The magnetization curve of the spin-½ Heisenberg J₁–J₄ chain

Each site n ∈ ℤ has a spin Sₙ of length ½ (ħ = 1), and

H = H₀ − h Sᶻ_total, with H₀ = Σₙ [Sₙ·Sₙ₊₁ + 0.5 Sₙ·Sₙ₊₄].

Bound M, the ground state's Sᶻ per site, for h ≥ 0.

Bounds on energies, M and h are rounded outwards (lower ones down, upper ones up). Widths come from the printed bounds.

Let e(h) be the ground-state energy per site. At h = 1.75, the translates of

K = 0.19 S₁·S₂ + 0.22 S₂·S₃ + 0.18 S₃·S₄ + 0.22 S₄·S₅ + 0.19 S₅·S₆ + 0.25 S₁·S₅ + 0.25 S₂·S₆ − 0.24 Sᶻ₁ − 0.4 Sᶻ₂ − 0.235 Sᶻ₃ − 0.235 Sᶻ₄ − 0.4 Sᶻ₅ − 0.24 Sᶻ₆

add up to H. The lowest sectors of K begin at −0.660 for total Sᶻ = 0 (20 states), −0.719 for 1 (15), −0.694 for 2 (6) and −0.5 for 3 (1). So e(1.75) ≥ −0.719.

Below, L ≤ e comes in the same way from clusters of up to eleven spins, with optimized weights. These are separate certificates, which are not printed, and L(1.75) = −0.666 improves on the bound from K. A matrix-product state with ⟨H₀⟩ ≤ ε and magnetization m (both rounded safely) gives e ≤ U = ε − hm, rounded up. Reversing all spins shows that M ≥ 0 for h > 0. A ground state at h is a trial state at h′, so (h′ − h)M ≤ U(h) − L(h′), and the best h′ on each side gives the last column. A cluster certificate proves M = 0.5 for h > 2.736.

h | ε | m | U | L | proved M
0 | −0.4628 | 0 | −0.4628 | −0.495 | within ±0.074
0.25 | −0.4615 | 0.0054 | −0.4628 | −0.497 | 0 to 0.11
0.5 | −0.4462 | 0.0472 | −0.4698 | −0.505 | 0 to 0.14
0.75 | −0.4105 | 0.1057 | −0.4897 | −0.518 | 0 to 0.17
1 | −0.4021 | 0.1152 | −0.5173 | −0.542 | 0.02 to 0.20
1.25 | −0.392 | 0.125 | −0.5482 | −0.574 | 0.06 to 0.24
1.5 | −0.3378 | 0.1666 | −0.5877 | −0.613 | 0.09 to 0.29
1.75 | −0.2069 | 0.25 | −0.6444 | −0.666 | 0.14 to 0.33
2 | −0.0578 | 0.3258 | −0.7094 | −0.728 | 0.19 to 0.38
2.25 | −0.0427 | 0.3333 | −0.7926 | −0.807 | 0.25 to 0.42
2.5 | 0.1455 | 0.4133 | −0.8877 | −0.8965 | 0.32 to 0.45
2.75 | 0.375 | 0.5 | −1 | −1 | 0.5

The trial magnetization rises at every step of this grid until it saturates.

At h = 1.25, the rows 0.75 and 1.75 give (−0.518 + 0.5482)/0.5 ≤ M ≤ (−0.5482 + 0.666)/0.5. That interval depends on the cluster as follows. The row S₁…S₆ beats the −0.719 of K on the same cluster, because K has simple weights in place of the optimal ones.

cluster | L(0.75) | L(1.75) | M(1.25) | width, as a part of saturation | time
S₁…S₅ | −0.65 | −0.75 | 0 to 0.41 | 82% | 0.07 s
S₁…S₆ | −0.59 | −0.716 | 0 to 0.34 | 68% | 0.1 s
S₁…S₇ | −0.569 | −0.701 | 0 to 0.31 | 62% | 0.2 s
S₁…S₈ | −0.556 | −0.686 | 0 to 0.28 | 56% | 0.5 s
S₁…S₉ | −0.535 | −0.672 | 0.02 to 0.25 | 46% | 1 s
S₁…S₁₀ | −0.524 | −0.668 | 0.04 to 0.24 | 40% | 2 s
up to 11 spins | −0.518 | −0.666 | 0.06 to 0.24 | 36% | 3 s

The rounded table can't prove an exactly flat plateau, but it limits how wide one can be. A state of magnetization M has ⟨H₀⟩ ≥ L + hM for every row of the first table. To be a ground state it must lie at or below every trial energy, which is possible only between the fields listed here for chosen values of M.

M | ⟨H₀⟩ ≥ | lowest h | highest h
0 | −0.495 | 0 | (−0.4105 + 0.495)/0.1057 ≤ 0.80
1/6 | −0.363 | (−0.363 + 0.4105)/(1/6 − 0.1057) ≥ 0.77 | (−0.2069 + 0.363)/(0.25 − 1/6) ≤ 1.88
1/4 | −0.228 | (−0.228 + 0.3378)/(0.25 − 0.1666) ≥ 1.31 | (−0.0427 + 0.228)/(0.3333 − 0.25) ≤ 2.23